Delsarte–Yudin bounds for 44 axes on ℝP⁴ with the Riesz repulsion 1/r⁴

N = 44 undirected axes in ℝ⁵ act as classical particles. Two at an angle θ have the distance r = sin θ. The energy E sums 1/r⁴ over all 946 pairs, and E₀ is its minimum.

Bounds are rounded outwards (lower ones down, upper ones up). Gaps come from the printed bounds, and shares of the gap are rounded so that they add up.

With t = cos²θ, a pair has f(t) = 1/(1 − t)². The zonal polynomials of ℝP⁴ are P₁ = (5t − 1)/4, P₂ = (21t² − 14t + 1)/8, P₃ = (429t³ − 495t² + 135t − 5)/64, P₄ = (2431t⁴ − 4004t³ + 2002t² − 308t + 7)/128, … By the addition theorem, each structure factor S_k = 1 + (1/22) Σ_pairs P_k(t) is a sum of squares. For h = Σ c_k P_k,
E = 968 c₀ − 22 h(1) + Σ_pairs (f − h) + 22 Σ_(k≥1) c_k S_k,
so E₀ ≥ 968 c₀ − 22 h(1) if h ≤ f and c₁, c₂, … ≥ 0.

Where should h touch f? The uniform moments are ⟨t^j⟩ = 1/5, 3/35, 1/21, 1/33, … If S₁ to S_m vanished, a particle's 43 partners would have Σ t^j = 44⟨t^j⟩ − 1 = 39/5, 97/35, 23/21, 1/3, … up to j = m. Rule m, the Gauss or Radau quadrature for these sums, puts w partners at each root t of a polynomial. As f's derivatives are nonnegative, its Hermite interpolant there is an h ≤ f. Each has c_k ≥ 0, and proves E₀ ≥ 22 Σ w f. The last column is the rule's own 1 + Σ w P_(m+1)(t), which no real configuration can make negative. All entries are calculated from the unrounded t and w.
m | polynomial | t (w) | f(t) | lower bound | S_(m+1)
1 | 215t − 39 | 0.181 (43) | 1.492 | 1411 | −3.6
2 | t(273t − 97) | 0 (21.05), 0.355 (21.95) | 1.000, 2.406 | 1625.0 | −0.74
3 | 609t² − 266t + 9 | 0.037 (25.88), 0.400 (17.12) | 1.078, 2.776 | 1659.34 | 2.0
At m = 4, the rule has a root outside (0, 1). Rule 3 has S₅ = 1.7, S₆ = −0.53, S₇ = 1.9, S₈ = 0.89, S₉ = 1.1.

For an explicit h of degree 3, round the nodes to 0.05, 0.05, 0.4, 0.4 (doubled where h is tangent). Calculated unrounded and shown to 5 decimals, f's divided differences are
order 0: 1.10803, 1.10803, 2.77778, 2.77778
order 1: 2.3327, 4.7707, 9.25926
order 2: 6.96571, 12.82446
order 3: 16.73929
h = 1.10803 + 2.3327(t − 0.05) + 6.96571(t − 0.05)² + 16.73929(t − 0.05)²(t − 0.4)
= 0.99207 + 2.34755t − 1.40394t² + 16.73929t³
= 2.13835 + 7.21629 P₁ + 6.8231 P₂ + 2.49724 P₃.
Here f − h = (t − 0.05)²(t − 0.4)² f⁽⁴⁾(ξ)/24 ≥ 0, h(1) = 18.67498 and E₀ ≥ 1659.0.

Rule 3 violates S₆ ≥ 0. Linear programs go further, with h ≤ f proved in interval arithmetic.
degree | k > 3 held at S_k ≈ 0 | nearest shells t (w) with w ≥ 0.01, uncertified | lower bound | next S_k ≤ −0.002 (k ≤ 16) | seconds
6 | 6 | 0 (9.58), 0.067 (16.95), 0.404 (16.48) | 1661.03 | – | 0.06

The best of 1000 numerical descents has, numerically, 44 inequivalent sites, with t from 3×10⁻⁷ to 0.500. Its verified energy gives 1661.03 ≤ E₀ ≤ 1668.56. Relative to the upper bound, the gap is 15% at degree 1, 2.6% at 2, 0.55% at 3 and 0.45% at 6.

Of the remaining gap of 7.53, Σ (f − h) supplies 60.1% (all shares are uncertified, and from unrounded values). Here the trial's pairs are assigned to the relaxed optimum's nearest shell in t:
r | partners, relaxed | partners, trial | share of gap
0.772 | 16.5 | 16.77 | 50.5%
0.966 | 16.9 | 10.68 | 8.4%
1.000 | 9.58 | 15.55 | 1.2%
The S_k supply 39.9%. Forbidding P_k at degree 6 adds the last column to the relative gap. A 0 means zero within the solvers' tolerance.
k | c_k | relaxed S_k | trial S_k | share of gap | loss
1 | 7.30 | 0 | 0.00018 | 0.4% | 39%
2 | 6.97 | 0 | 0.0017 | 3.4% | 14%
3 | 2.60 | 0 | 0.015 | 11.1% | 1.8%
4 | 0 | 2.0 | 2.2 | 0% | 0
5 | 0 | 1.4 | 0.95 | 0% | 0
6 | 0.165 | 0 | 0.52 | 25.0% | 0.10%

No slack term can exceed the gap, so a ground state has every r ≥ 0.49 (by interval bounds on the last f − h; the trial's least is 0.707) and S₁ ≤ 7.53/(22c₁) ≤ 0.047.